A sum of squares for two coupled anharmonic coordinates

(a) A particle in two dimensions has H = −∇² + V with V = x⁴/2 + 2x²y² + y⁴/2 + y² (ħ²/2m = 1). E₀ is its lowest energy. Enclose E₀ between a sum of squares and a Gaussian.
(b) As in (a), with V = x⁴ + 2x²y² + y⁴/2 + y².
(c) As in (a), with V = 2x⁴ + 2x²y² + y⁴/2 + y².

Bounds are rounded outwards (lower ones down, upper ones up). Gaps and percentages come from the rounded numbers as printed.

(a) For any real vector field W, H = ΣAᵢ†Aᵢ + U with Aᵢ = ∂ᵢ + Wᵢ and U = V + div W − |W|². So E₀ ≥ min U.

W = (x, y) has div W = 2 and |W|² = x² + y², so
  U = x⁴/2 + 2x²y² + y⁴/2 − x² + 2
    = (1/2)(x² − 1)² + y⁴/2 + 2x²y² + 3/2
and E₀ ≥ 3/2 = 1.5.

W = (x, 7y/5) has div W = 12/5 and |W|² = x² + 49y²/25, so
  U = x⁴/2 + 2x²y² + y⁴/2 − x² − 24y²/25 + 12/5
    = (1/2)(x² + 4y²/5 − 1)² + (9/50)(y² − 4/9)² + 6x²y²/5 + 839/450
and E₀ ≥ 839/450 > 1.86.

Upper bound. Let ψ² be Gaussian with variances (α, β) and mean 0, so that its kinetic energy is 1/(4α) + 1/(4β). Here ⟨V⟩ = 3α²/2 + 2αβ + 3β²/2 + β. With α = 1/3 and β = 1/3, E₀ ≤ (3/4 + 3/4) + (1/6 + 2/9 + 1/6 + 1/3) = 43/18 < 2.39.

So 1.86 ≤ E₀ ≤ 2.39, a gap of 23% of the zero-point energy. Numerically (uncertified) E₀ ≈ 2.345. On the same scale the lower bounds 1.50 and 1.86 miss it by 36% and 21%, and the upper by 1.9%.

(b) W = (4x/3, 4y/3) has div W = 8/3 and |W|² = 16x²/9 + 16y²/9, so
  U = x⁴ + 2x²y² + y⁴/2 − 16x²/9 − 7y²/9 + 8/3
    = (x² + y²/2 − 8/9)² + (1/4)(y² + 2/9)² + x²y² + 151/81
and E₀ ≥ 151/81 > 1.864.

W = (6x/5, 7y/5) has div W = 13/5 and |W|² = 36x²/25 + 49y²/25, so
  U = x⁴ + 2x²y² + y⁴/2 − 36x²/25 − 24y²/25 + 13/5
    = (x² + 2y²/3 − 18/25)² + y⁴/18 + 2x²y²/3 + 1301/625
and E₀ ≥ 1301/625 > 2.081.

Upper bound. Here ⟨V⟩ = 3α² + 2αβ + 3β²/2 + β. With α = 1/3 and β = 1/3, E₀ ≤ (3/4 + 3/4) + (1/3 + 2/9 + 1/6 + 1/3) = 23/9 < 2.556.

So 2.081 ≤ E₀ ≤ 2.556, a gap of 19% of the zero-point energy. Numerically (uncertified) E₀ ≈ 2.5208. On the same scale the lower bounds 1.864 and 2.081 miss it by 26% and 17%, and the upper by 1.4%.

(c) W = (7x/5, 7y/5) has div W = 14/5 and |W|² = 49x²/25 + 49y²/25, so
  U = 2x⁴ + 2x²y² + y⁴/2 − 49x²/25 − 24y²/25 + 14/5
    = 2(x² + 5y²/12 − 49/100)² + (11/72)(y² − 129/275)² + x²y²/3 + 6287/2750
and E₀ ≥ 6287/2750 > 2.286.

Upper bound. Here ⟨V⟩ = 6α² + 2αβ + 3β²/2 + β. With α = 1/4 and β = 1/3, E₀ ≤ (1 + 3/4) + (3/8 + 1/6 + 1/6 + 1/3) = 67/24 < 2.792.

So 2.286 ≤ E₀ ≤ 2.792, a gap of 18% of the zero-point energy. Numerically (uncertified) E₀ ≈ 2.7583. On the same scale the lower bound misses it by 17%, and the upper by 1.2%.